Carrying a lower bound's operators from one molecule to another: three N–H σ bonds of ammonia oxide with its N–H5 bond stretched to 1.70 Å

Ammonia oxide (H₃NO, SMILES [NH3+][O-]), with its N–H5 bond stretched from 1.04 to 1.70 Å. Bond lengths in Å: N–H3, N–H4 1.04. We keep 6 electrons in 6 delocalized RHF/6-31G* orbitals, named by their main parts, and freeze the other 12. Filled in the mean field: 1 = σ(N–H3) + σ(N–H4), 2 = σ(N–H3) − σ(N–H4), 3 = σ(N–H5). Empty: 4 = σ*(N–H5), 5 = σ*(N–H3) + σ*(N–H4), 6 = σ*(N–H3) − σ*(N–H4).

Let a_p and b_p remove an up and a down electron from orbital p, and E_pq = a_p†a_q + b_p†b_q. Then H = Σ h_pq E_pq + ½ Σ (pq|rs) (E_pq E_rs − δ_qr E_ps) is defined by these rounded integrals, with h_pq = h_qp and (pq|rs) = (qp|rs) = (rs|pq). Any others are set to zero. That can drop small repulsion integrals, apart from their mean field, which we add to h. With that and the rounding, this H is only a model of the active space. Energies are in millihartree.
h11 = −3749, h22 = −3262, h33 = −2785, h44 = −2301, h55 = −2343, h66 = −2357, h13 = 42, h14 = −219, h15 = −448, h26 = −435, h34 = −562, h35 = 207, h45 = 8
(11|11) = 692, (11|22) = 610, (11|33) = 472, (11|44) = 426, (11|55) = 574, (11|66) = 562, (22|22) = 608, (22|33) = 438, (22|44) = 396, (22|55) = 533, (22|66) = 568, (33|33) = 510, (33|44) = 484, (33|55) = 396, (33|66) = 419, (44|44) = 501, (44|55) = 357, (44|66) = 383, (55|55) = 539, (55|66) = 517, (66|66) = 564
(12|12) = 145, (13|13) = 65, (14|14) = 44, (15|15) = 108, (16|16) = 50, (23|23) = 21, (24|24) = 14, (25|25) = 65, (26|26) = 137, (34|34) = 151, (35|35) = 32, (36|36) = 21, (45|45) = 21, (46|46) = 20, (56|56) = 112
(11|13) = −37, (11|14) = 50, (11|15) = 129, (11|26) = 85, (11|34) = 149, (11|35) = −48, (11|45) = 12, (22|13) = −33, (22|14) = 35, (22|15) = 71, (22|26) = 83, (22|34) = 136, (22|35) = −37, (22|45) = 8, (33|13) = 41, (33|14) = 42, (33|15) = 73, (33|26) = 93, (33|34) = 43, (33|35) = −33, (33|45) = −23, (44|13) = 48, (44|14) = 41, (44|15) = 69, (44|26) = 90, (44|35) = −20, (44|45) = −26, (55|13) = −56, (55|14) = 15, (55|15) = 76, (55|26) = 29, (55|34) = 119, (55|35) = −36, (55|45) = 10, (66|13) = −26, (66|14) = 34, (66|15) = 53, (66|26) = 73, (66|34) = 134, (66|35) = −30, (66|45) = 9
(12|23) = −20, (12|25) = −43, (12|36) = 36, (12|46) = 38, (12|56) = 104, (13|14) = 37, (13|15) = −9, (13|26) = 27, (13|34) = −15, (13|35) = 13, (13|45) = 2, (14|15) = 24, (14|26) = 40, (14|34) = 37, (14|45) = 10, (15|26) = 85, (15|34) = 44, (15|35) = −43, (15|45) = −14, (16|23) = 17, (16|24) = 18, (16|25) = 45, (16|36) = −6, (16|56) = −33, (23|24) = 15, (23|25) = 12, (23|36) = 3, (23|46) = 3, (23|56) = −27, (24|25) = 12, (24|36) = 5, (24|46) = 7, (24|56) = −14, (25|36) = −24, (25|46) = −17, (25|56) = −62, (26|34) = 50, (26|35) = −43, (26|45) = −23, (34|35) = −33, (34|45) = 10, (35|45) = 16, (36|46) = 19, (36|56) = 29, (46|56) = 29

E₀ is the lowest energy of this finite-basis H for 6 electrons with total spin 0. ⟨H⟩ is linear in the moments γ_pq = ⟨E_pq⟩ and Γ(pq|rs) = ⟨E_pq E_rs⟩ − δ_qr γ_ps, the spin-free one- and two-electron reduced density matrices (RDMs). As H is real, we can take the state to be real, with γ_pq = γ_qp and Γ(pq|rs) = Γ(rs|pq) = Γ(qp|sr). Minimizing ⟨H⟩ over all values of the moments that meet a chosen set of necessary conditions is a semidefinite program, and gives a lower bound (the variational 2-RDM method, or bootstrap).

Our operators are the excitations E_pq, the triplet excitations M_pq = √6 b_p†a_q, the singlet pairs S_pq = b_q a_p + b_p a_q, the triplet pairs T_pq = √6 a_q a_p, the hole pairs S† and T†, and c_p = √2 a_p and c†. The square roots only clear fractions. Averaging a state over all directions of its spin leaves γ and Γ unchanged, so we always do so, for trial states too. Then γ and Γ determine the averages of our operators' products. Normal ordering gives
⟨E_pq†E_rs⟩ = δ_pr γ_qs + Γ(qp|rs)
⟨M_pq†M_rs⟩ = 3δ_pr γ_qs − Γ(qp|rs) − 2Γ(qs|rp)
⟨S_pq†S_rs⟩ = Γ(pr|qs) + Γ(ps|qr)

The N-representability conditions that we impose are:
- Sum rules, two for the number of electrons and one for the total spin: Σ γ_pp = 6, Σ_r Γ(pq|rr) = 5γ_pq and Σ_r Γ(pr|rq) = −γ_pq.
- Box bounds: 0 ≤ γ_pp ≤ 2, 0 ≤ Γ(pp|qq) ≤ 4, and any other γ is within ±1 and Γ within ±2.
- ⟨A†A⟩ ≥ 0 for each single operator A above.
- The square O†O has ⟨O†O⟩ ≥ 0 for every real combination O of the operators in a chosen basis, so that their moment matrix ⟨A†B⟩ is positive semidefinite. It has a block for each type of operator, and the constant 1 counts as type E. Complete blocks give the P (S, T), Q (S†, T†) and G (E, M) conditions.

This H is small enough to diagonalize, so we do that first. To make a trial state, we take the main kets of the exact lowest state, and optimize and round their amplitudes. This trial state, which we don't normalize, gives an upper bound. In its kets, pq creates the singlet pair a_p†b_q† + a_q†b_p†, and pp creates a_p†b_p†.
ψ = 200|11 22 33⟩ − 41|11 22 44⟩ − 15|11 33 66⟩ − 9|22 33 55⟩ − 8|11 33 55⟩ + 6|11 22 45⟩ + 6|12 33 56⟩ + 6|13 22 44⟩ − 5|13 22 55⟩ − 4|11 22 55⟩ − 4|11 23 56⟩ + 4|11 44 66⟩ − 4|22 33 44⟩ − 4|22 33 66⟩ − 3|11 22 34⟩ − 3|11 26 34⟩ + 3|12 33 46⟩ + 3|22 44 55⟩ − 2|11 22 66⟩ + 2|11 23 46⟩ − 2|11 33 45⟩ + 2|11 44 55⟩ − 2|12 44 56⟩ − 2|15 22 34⟩ − 2|15 26 33⟩ − 2|22 33 45⟩ + |11 26 35⟩ + |13 22 45⟩ − |14 26 33⟩ + |33 55 66⟩
Its energy is U ≈ −12244.393, and its correlation energy, counted from its first ket, is 80. The orbitals hold 1.98, 1.97, 1.91, 0.09, 0.02 and 0.02 electrons, each rounded separately. By the gap we mean U minus the lower bound, and by a gain or loss a rise or fall of the lower bound. We also solve with complete blocks beforehand, and use that bound and E₀ to judge our progress and decide when to stop.

We start from 61 operators, and add 20 by a quick search that, after each solve, takes the candidate with the highest estimated gain per operator. That gives this basis:
Complete blocks: c, c†
Block E: 1, E11, E13, E14, E15, E22, E26, E33, E34, E43, E44, E45, E51, E55, E62, E66
Block M: M11, M13, M14, M15, M22, M26, M33, M34, M35, M36, M43, M44, M45, M51, M52, M55, M62, M66
Block S: all but S12, S13, S14, S16, S23, S24, S46 and S56
Block S†: all but S12†, S16†, S23†, S24†, S25†, S35†, S36†, S46† and S56†
Block T: T15, T26, T34, T35, T45
Block T†: T13†, T14†, T15†, T26†, T34†
The bound is then −12360.9.

At each step we look for single operators or small groups that would rule out the current minimizer, and shortlist them, mainly by cheap estimates that use ψ. We try each candidate by solving again, and keep the one that raises the bound most per operator. Those that we show or work through are picked afterwards: the winner, and a sample that favours large gains and violations. Choices are made before rounding, and ties or very near ties are broken arbitrarily. Gains, losses and computed bounds follow from the rounded gaps, so a very small gain or loss shows as zero. Moments, matrix entries, weights and other diagnostics are each rounded from unrounded values, so they can disagree in the last digits, or show as zero when small. Numbers are computed in floating point unless they are called proved. Proved bounds are rounded outwards, and the windows between them come from the printed numbers, as do percentages. By the minimizer we mean the optimal moments, taken near their analytic centre if they aren't unique.

In tables, O combines the new operators, and perhaps some already in the basis, so that its square has a negative average at the minimizer.

Steps 1 to 6, showing only what we keep:
step | gap | add | O | ⟨O†O⟩ | in ψ | gain
1 | 116.5 | E35 | E35 − E66 | −3.6 | 0.04 | 44.9
2 | 71.6 | S35† | S11† − S35† | −0.42 | 0.10 | 7.4
3 | 64.2 | E53 | E26 + 0.1 E43 + 0.1 E51 − 0.1 E53 + 0.1 E62 | −0.024 | 0.025 | 6.7
4 | 57.5 | E41 | E14 + 0.8 E26 + 0.2 E41 + 0.2 E62 + 0.1 E43 | −0.058 | 0.087 | 5.2
5 | 52.3 | M54 | M26 + 0.8 M54 | −0.35 | 0.21 | 3.6
6 | 48.7 | S12, S23, S56 | S56 + 0.2 S12 − 0.1 S23 | −0.078 | 0.039 | 8.1

The dual solution is a certificate: it writes ⟨H⟩ as the bound plus nonnegative terms, such as weighted squares. A term's slack is its value in ψ, so the slacks add up to the gap and show where the bound, or ψ, falls short. In a tight certificate, an operator's square can therefore have a large weight only if the operator nearly annihilates ψ. A certificate's split into squares isn't unique, so squares that we quote in different places can come from different splits.

Step 7. The gap is 40.6. We try 24 candidates, and show 10.
Slack in each block or other part of the certificate, leaving out any that rounds to zero: E 11.7, M 15.9, S 6.3, S† 6.0, T 0.4, T† 0.3.
Terms with most slack, taking at most one from each block: the square of M15 + 0.89 M14 − 0.6 M11 − 0.58 M35 + … with weight 60 has 8; the square of E15 + 0.85 E26 + 0.69 E66 − 2.24 + … with weight 90 has 6.
(a) The minimizer has Γ(26|45) = 0.124 (0.00 in ψ; coefficient −46 in ⟨H⟩, counting every term with this moment), γ44 = 0.11, γ66 = 0.04, Γ(26|62) = 0.00 and Γ(45|54) = −0.01. For O = E26 − 0.8 E54,
⟨O†O⟩ = [γ66 + Γ(26|62)] + 0.64[γ44 + Γ(45|54)] − 1.6Γ(26|45) = 0.040 + 0.064 − 0.198 = −0.094, against 0.082 in ψ.
Adding E54 gains 2.5.
(b) The minimizer has Γ(12|65) = −0.06 (−0.02 in ψ; coefficient 208 in ⟨H⟩) and Γ(16|24) = −0.25 (−0.02 in ψ; coefficient 36 in ⟨H⟩). For A = M26, B = M15 and C = M41,
⟨A†A⟩ = 3γ66 − 2Γ(22|66) − Γ(26|62) = 0.116
⟨A†B⟩ = −2Γ(12|65) − Γ(15|62) = 0.094, ⟨B†B⟩ = 3γ55 − 2Γ(11|55) − Γ(15|51) = 0.091
⟨A†C⟩ = −Γ(14|26) − 2Γ(16|24) = 0.58, ⟨B†C⟩ = −3Γ(14|15) = −0.06, ⟨C†C⟩ = 3γ11 − 2Γ(11|44) − Γ(14|41) = 5.64
So O = A − 0.8B − 0.1C has ⟨O†O⟩ = −0.045, against 0.065 in ψ.
Adding M41 gains 2.5.
(c) The minimizer has Γ(16|24) = −0.25 (−0.02 in ψ; coefficient 36 in ⟨H⟩). For A = S46, B = S12 and C = S23,
⟨A†A⟩ = Γ(44|66) + Γ(46|64) = 0.01
⟨A†B⟩ = Γ(14|26) + Γ(16|24) = −0.33, ⟨B†B⟩ = Γ(11|22) + Γ(12|21) = 1.94
⟨A†C⟩ = Γ(24|36) + Γ(26|34) = −0.24, ⟨B†C⟩ = Γ(12|23) + Γ(13|22) = −0.03, ⟨C†C⟩ = Γ(22|33) + Γ(23|32) = 1.86
So O = A + 0.2B + 0.1C has ⟨O†O⟩ = −0.075, against 0.063 in ψ.
Adding S46 gains 5.7.
Gains from other candidates: E12, E46 and E56 → 8.3; E21 and E65 → 3.9; M24 → 0.1; T16, T24 and T25 → 3.6; T16 and T25 → 2.5; T16† and T25† → 2.3; T35† → 0.2.
We keep S46. Since S46 takes an electron from the nearly empty orbital 6, it nearly annihilates ψ, and its square averages to only 0.0057 there. The new certificate has S46 in the square of S46 + 0.65 S56 + 0.49 S36 + 0.17 S12 + …, with weight 78, and its cross terms with S46 supply 27 of the coefficient 36 of Γ(16|24) in ⟨H⟩.

Step 8. The gap is 34.9. We try 18 candidates, and show 9.
The off-diagonal moments that lower the minimizer's energy most, relative to ψ, are Γ(12|65) = −0.06 (−0.02 in ψ; coefficient 208 in ⟨H⟩), Γ(25|25) = −0.18 (−0.08 in ψ; coefficient 65 in ⟨H⟩) and Γ(26|45) = 0.14 (0.00 in ψ; coefficient −46 in ⟨H⟩).
add | O | ⟨O†O⟩ | in ψ | gain
E12, E32, E56 | E12 + 0.9 E56 − 0.3 E32 | −0.11 | 0.006 | 6.9
E12, E56 | E12 + 0.9 E56 | −0.094 | 0.0076 | 5.1
E54 | E26 − 0.8 E54 | −0.12 | 0.082 | 2.7
M31 | M13 − 0.8 M26 + 0.8 M31 | −0.15 | 0.19 | 1.4
M41 | M22 − 0.9 M34 − 0.8 M14 + 0.2 M43 + 0.1 M41 + 0.06 M62 | −0.027 | 0.062 | 0.6
S13 | S55 − 0.8 S44 − 0.2 S13 − 0.16 S33 + 0.1 S22 | −0.034 | 0.040 | 0.4
S16 | S16 + S25 | −0.044 | 0.017 | 3.1
T16, T25 | T25 + 0.9 T16 | −0.12 | 0.023 | 2.9
T16†, T25† | T16† + T25† | −0.14 | 0.022 | 2.9
We keep S16. Since S16 takes an electron from the nearly empty orbital 6, it nearly annihilates ψ, and its square averages to only 0.016 there. The new certificate has S16 in the square of S16 + 0.88 S25 − 0.83 S56 − 0.63 S36 + …, with weight 83, and its cross terms with S16 supply 146 of the coefficient 208 of Γ(12|65) in ⟨H⟩.

Steps 9 to 14, showing only what we keep:
step | gap | add | O | ⟨O†O⟩ | in ψ | gain
9 | 31.8 | S24 | S56 − 0.7 S24 + 0.1 S12 | −0.065 | 0.050 | 2.6
10 | 29.21 | E12, E46, E56 | E12 + 0.7 E56 + 0.6 E46 | −0.085 | 0.0052 | 4.65
11 | 24.56 | M31 | M26 − 0.7 M13 − 0.7 M31 | −0.17 | 0.16 | 1.59
12 | 22.97 | E31 | E26 + 0.7 E31 | −0.080 | 0.067 | 1.92
13 | 21.05 | S13 | S55 − 0.1 S13 + 0.1 S22 + 0.04 S11 | −0.023 | 0.021 | 1.29
14 | 19.76 | E32 | E46 + 0.6 E32 − 0.6 E56 | −0.042 | 0.028 | 1.29

With 18 operators added, the gap is 18.47. We stop here, and accept this gap against the 7.38 that complete blocks would leave. We try removing each operator in turn, and drop 21 that add little. We keep these, with a gap of 19.45:
Block E: all but E11, E16, E21, E23, E24, E25, E36, E42, E52, E54, E61, E63, E64 and E65
Block M: M11, M13, M14, M15, M22, M26, M31, M33, M34, M35, M43, M45, M51, M54, M55, M62, M66
Block S: all but S14, S16 and S36
Block S†: all but S12†, S16†, S23†, S24†, S25†, S36†, S45†, S46† and S56†
Block T: T26, T34, T35, T45
Block T†: T13†, T14†, T15†, T26†

The sum-of-squares certificate for the conditions that we chose, rounded to rational numbers and verified in exact arithmetic, proves E₀ ≥ −12263.85. These are some of its main squares:
weight | operator | slack
203 | E26 + 0.44 E15 + 0.24 E34 − 0.37 + … | 1.9
163 | E34 − 0.54 E44 − 0.47 E33 + 1.19 + … | 0.9
87 | E44 + 0.95 E13 + 0.9 E33 − 1.92 + … | 0.5
38 | S44 − 0.46 S34 + 0.21 S33 + 0.13 S26 + … | 0.2
The sum E33 + E44 counts the electrons in σ(N–H5) and σ*(N–H5) together, and that number fluctuates much less than its parts: its variance is 0.011 in ψ, against 0.17 for E44 alone.
To see why S44 and S33 go together, note that S44|11 22 44⟩ = S33|11 22 33⟩. These kets have amplitudes −41 and 200 in ψ, so they cancel in S44 + 0.2 S33. Its square averages to 0.0091 in ψ, against 0.17 for S44 alone.

With the trial state, we have proved −12263.85 ≤ E₀ ≤ −12244.39, a window of 19.46, or 24% of ψ's correlation energy. Our earlier diagonalization gave E₀ ≈ −12245.81, so the lower bound is off by 18.04 and the upper by 1.42.

The next molecule: Dichlorosilane (Cl₂H₂Si, SMILES Cl[SiH2]Cl, with its heavy atoms numbered from the left), with its Si–H5 bond stretched from 1.45 to 1.70 Å. Bond lengths in Å: Cl1–Si 2.01; Si–H4 1.45. We keep 6 electrons in 6 delocalized RHF/def2-SVP orbitals, named by their main parts, and freeze the other 44. Filled in the mean field: 1 = σ(Cl1–Si) − σ(Si–H4) − σ(Si–H5), 2 = σ(Si–H4) − σ(Si–H5), 3 = σ(Cl1–Si). Empty: 4 = σ*(Si–H5) − σ*(Cl1–Si), 5 = σ*(Si–H4), 6 = σ*(Si–H5) + σ*(Cl1–Si). We choose molecules whose active orbitals, when localized, have the same pattern of σ and π bonds, if any. We number each one's orbitals to match the last as well as we can, by their integrals and mean-field density, and carry each operator over by those numbers. H now has these integrals:
h11 = −2237, h22 = −2058, h33 = −2530, h44 = −1688, h55 = −1549, h66 = −1617, h12 = 18, h13 = 3, h14 = 48, h15 = 41, h16 = 49, h23 = −9, h24 = 29, h25 = −38, h26 = 84, h34 = −112, h36 = −18, h45 = −29, h46 = −17, h56 = −19
(11|11) = 444, (11|22) = 349, (11|33) = 321, (11|44) = 308, (11|55) = 410, (11|66) = 339, (22|22) = 440, (22|33) = 270, (22|44) = 301, (22|55) = 324, (22|66) = 399, (33|33) = 560, (33|44) = 421, (33|55) = 312, (33|66) = 277, (44|44) = 376, (44|55) = 307, (44|66) = 303, (55|55) = 430, (55|66) = 316, (66|66) = 411
(12|12) = 99, (13|13) = 62, (14|14) = 30, (15|15) = 66, (16|16) = 42, (23|23) = 21, (24|24) = 26, (25|25) = 43, (26|26) = 80, (34|34) = 73, (35|35) = 16, (45|45) = 31, (46|46) = 33, (56|56) = 31
(11|12) = −70, (11|13) = −49, (11|14) = 15, (11|15) = 27, (11|23) = 22, (11|25) = −31, (11|26) = −36, (11|34) = 19, (11|45) = 30, (11|56) = 40, (22|12) = 52, (22|13) = −42, (22|14) = 23, (22|23) = −31, (22|24) = 23, (22|26) = 44, (22|34) = 33, (22|45) = −16, (22|46) = 53, (33|13) = 92, (33|14) = −61, (33|15) = −23, (33|23) = 18, (33|24) = −26, (33|25) = 31, (33|26) = −28, (33|34) = −20, (33|46) = −28, (33|56) = −19, (44|13) = 36, (44|14) = −32, (44|15) = −23, (44|24) = −17, (44|25) = 26, (55|12) = −76, (55|13) = −44, (55|14) = 15, (55|15) = 38, (55|23) = 23, (55|24) = −20, (55|25) = −20, (55|26) = −49, (55|34) = 37, (55|45) = 30, (55|56) = 30, (66|12) = 47, (66|13) = −34, (66|14) = 21, (66|15) = −26, (66|16) = −20, (66|23) = −23, (66|24) = 24, (66|26) = 31, (66|34) = 30, (66|45) = −15, (66|46) = 35
(12|13) = 21, (12|15) = −39, (12|23) = −38, (12|24) = 21, (12|25) = 22, (12|26) = 49, (12|45) = −35, (12|46) = 28, (12|56) = −31, (13|14) = −28, (13|25) = 17, (13|34) = −34, (13|46) = −15, (13|56) = −18, (14|25) = −17, (14|34) = 15, (15|16) = 24, (15|25) = −39, (15|35) = −18, (15|56) = 19, (16|25) = −16, (16|26) = 28, (23|26) = −18, (23|45) = 20, (23|46) = −18, (24|26) = 33, (25|56) = −21, (26|45) = −16, (26|46) = 33, (26|56) = −20

As before, we first diagonalize H, solve with complete blocks, and make a trial state:
ψ = 200|11 22 33⟩ − 16|11 33 66⟩ − 9|11 22 44⟩ − 9|22 33 55⟩ − 8|11 33 46⟩ − 6|11 33 55⟩ − 6|12 33 55⟩ + 6|12 33 66⟩ − 6|22 33 66⟩ − 5|11 33 44⟩ − 4|22 33 44⟩ − 4|22 33 56⟩ + 3|14 25 33⟩ + 3|16 25 33⟩ + 2|13 22 44⟩ − 2|13 22 55⟩ + |15 26 33⟩ + |33 55 66⟩
Its energy is U ≈ −8836.282, and its correlation energy, counted from its first ket, is 26. The orbitals hold 1.99, 1.97, 2.00, 0.01, 0.01 and 0.02 electrons.

With the same 78 operators, the bound is −9650 and the gap is 814. This is what removing some of them would lose, for the last H and for this one:
operator | loss before | loss now
M11 | 1.79 | 7
M43 | 1.82 | 1
S22 | 55.4 | 219
S24 | 2.50 | 483
S25 | 1.02 | 332
S26 | 142.0 | 289
S45 | 289 | 170
S34† | 3.95 | 2
S55† | 3.31 | 5
T35 | 12.0 | 0

Step 1. The gap is 814. We try 30 candidates.
Slack by part: box bounds 689, single operators 1, E 40, M 5, S 74, S† 4, T† 1.
Terms with most slack: 70(2 − Γ(12|45)) has 140; 48(2 + Γ(15|61)) has 96; 35(2 − Γ(14|42)) has 70.
Off the diagonal, the energy is lowered most by Γ(12|45) = 2 (0.00 in ψ; coefficient −70 in ⟨H⟩), Γ(16|62) = −2 (0.01 in ψ; coefficient 56 in ⟨H⟩), Γ(15|61) = −2 (0.00 in ψ; coefficient 48 in ⟨H⟩) and γ16 = −0.83 (0.00 in ψ; coefficient 98 in ⟨H⟩).
As a check, we then solve for each operator not yet in block E, with these gains: E11 → 0; E16 → 340; E21 → 239; E23 → 128; E24 → 278; E25 → 111; E36 → 121; E42 → 154; E52 → 79; E54 → 222; E61 → 233; E63 → 38; E64 → 60; E65 → 39.
And for each not yet in block M: M12 → 158; M16 → 282; M21 → 178; M23 → 109; M24 → 293; M25 → 38; M32 → 128; M36 → 121; M41 → 1; M42 → 46; M44 → 0; M46 → 14; M52 → 30; M53 → 1; M56 → 115; M61 → 111; M63 → 25; M64 → 51; M65 → 122.
And for each not yet in block T: T12 → 59; T13 → 0; T14 → 4; T15 → 1; T16 → 53; T23 → 1; T24 → 3; T25 → 86; T36 → 68; T46 → 24; T56 → 25.
The best of these is also the best of our candidates. We keep E16.

Step 2. The gap is 474. We try 29 candidates, and show 8.
Slack by part: box bounds 341, E 35, M 7, S 85, S† 5, T† 1.
Terms with most slack: 70(2 − Γ(12|45)) has 140; the square of S15 − 0.53 S26 − 0.47 S12 − 0.38 S24 + … with weight 82 has 43.
Off the diagonal, the energy is lowered most by Γ(12|45) = 2 (0.00 in ψ; coefficient −70 in ⟨H⟩), Γ(23|54) = −2 (0.00 in ψ; coefficient 40 in ⟨H⟩), Γ(12|22) = −0.71 (0.00 in ψ; coefficient 104 in ⟨H⟩) and Γ(14|25) = 2 (0.06 in ψ; coefficient −34 in ⟨H⟩).
add | O | ⟨O†O⟩ | in ψ | gain
E21 | E21 − E45 | −3.8 | 0.03 | 206
E24 | E24 − E35 | −3.9 | 0.01 | 188
E54 | E32 + E54 | −3.8 | 0.01 | 224
M24 | M15 + M24 | −7.7 | 0.02 | 216
M32 | M32 + 0.9 M54 | −3.2 | 0.04 | 116
S12† | S12† + 0.9 S14† | −2.1 | 0.02 | 78
T23† | T23† + T26† | −6.2 | 0.03 | 37
c3, c6 | c6 − 0.5 c3 | −0.28 | 0.52 | 9
We keep E54.

Step 3. The gap is 250.4. We try 29 candidates, and show 13.
Slack by part: box bounds 121, E 35, M 6, S 82, S† 5, T† 1.
Terms with most slack: 25(2 − Γ(14|25)) has 49; the square of S15 − 0.53 S26 − 0.45 S12 − 0.36 S24 + … with weight 86 has 40; 36(1 − γ36) has 36.
(a) The minimizer has Γ(14|25) = 2 (0.06 in ψ; coefficient −34 in ⟨H⟩), γ22 = 1.90, γ44 = 0.15, Γ(14|41) = −0.03 and Γ(25|52) = −0.09. For O = E14 − 0.7 E52,
⟨O†O⟩ = [γ44 + Γ(14|41)] + 0.49[γ22 + Γ(25|52)] − 1.4Γ(14|25) = 0.12 + 0.89 − 2.80 = −1.79, against 0.88 in ψ.
Adding E52 would constrain Γ(14|25), whose box-bound term has slack 49. It gains 81.8.
(b) The minimizer has Γ(15|24) = −2 (−0.03 in ψ; coefficient 0 in ⟨H⟩), γ11 = 1.67, Γ(15|51) = 0.03 and Γ(24|42) = −0.11. For O = E24 + 0.7 E51,
⟨O†O⟩ = [γ44 + Γ(24|42)] + 0.49[γ11 + Γ(15|51)] + 1.4Γ(15|24) = 0.04 + 0.83 − 2.80 = −1.93, against 0.93 in ψ.
Adding E24 would constrain Γ(15|24), whose box-bound term has slack 18. It gains 109.5.
Gains from other candidates: E25 → 100.9; E36 → 44.3; E42 → 80.5; M36 → 39.5; S12† → 76.7; S46† → 40.2; T12 → 57.9; T46 → 18.9; T23† → 37.2; c3 and c6 → 9.9; c2†, c3† and c6† → 33.1.
We keep E24.

Steps 4 to 10, showing only what we keep:
step | gap | add | O | ⟨O†O⟩ | in ψ | gain
4 | 140.9 | S23† | S23† + S26† | −1.8 | 0.01 | 48.8
5 | 92.1 | E21 | E26 + 0.9 E21 | −0.38 | 0.042 | 40.2
6 | 51.9 | E25 | E25 + E31 | −0.40 | 0.011 | 16.7
7 | 35.2 | E23 | E23 − E26 | −0.94 | 0.044 | 11.1
8 | 24.06 | E61 | E25 − 0.1 E41 − 0.1 E61 | −0.034 | 0.024 | 5.89
9 | 18.17 | E52 | E14 − 0.6 E25 + 0.1 E41 − 0.1 E52 | −0.015 | 0.014 | 2.66
10 | 15.51 | E65 | E35 + E65 | −0.057 | 0.013 | 1.79

With 10 operators added, the gap is 13.72. We stop here to keep the program small. We try removing each operator in turn, and drop 23 that add little. We keep these, with a gap of 14.81:
Block E: all but E11, E36, E42, E63 and E64
Block M: M11, M22, M26, M33, M34, M43, M55, M62, M66
Block S: all but S14, S16, S23, S34, S35 and S36
Block S†: S11†, S13†, S14†, S22†, S33†, S34†, S44†, S55†, S66†

The sum-of-squares certificate for the conditions that we chose, rounded to rational numbers and verified in exact arithmetic, proves E₀ ≥ −8851.10. These are some of its main squares:
weight | operator | slack
190 | E15 − 0.28 E25 − 0.24 E66 + 0.71 + … | 1.1
110 | S55 − 0.08 S12 + 0.06 S11 + 0.06 S25 + … | 0.6
109 | S66 + 0.14 S24 + 0.1 S22 + 0.09 S12 + … | 0.7
97 | E26 + 0.64 E22 + 0.47 E21 − 1.27 + … | 1.6
Note that S55|22 33 55⟩ = S11|11 22 33⟩. These kets have amplitudes −9 and 200 in ψ, so they cancel in S55 + 0.045 S11. Its square averages to 0.011 in ψ, against 0.019 for S55 alone.

With the trial state, we have proved −8851.10 ≤ E₀ ≤ −8836.28, a window of 14.82, or 57% of ψ's correlation energy. Our earlier diagonalization gave E₀ ≈ −8836.98, so the lower bound is off by 14.12 and the upper by 0.70.

Here is a summary, with the gap that each H has if we give it the final basis, or complete blocks:
molecule | gap at first | added | dropped | kept | gap then | with the final basis | with complete blocks
1 | 116.5 | 18 | 21 | 78 | 19.45 | 521 | 7.38
2 | 814 | 10 | 23 | 65 | 14.81 | 14.81 | 5.08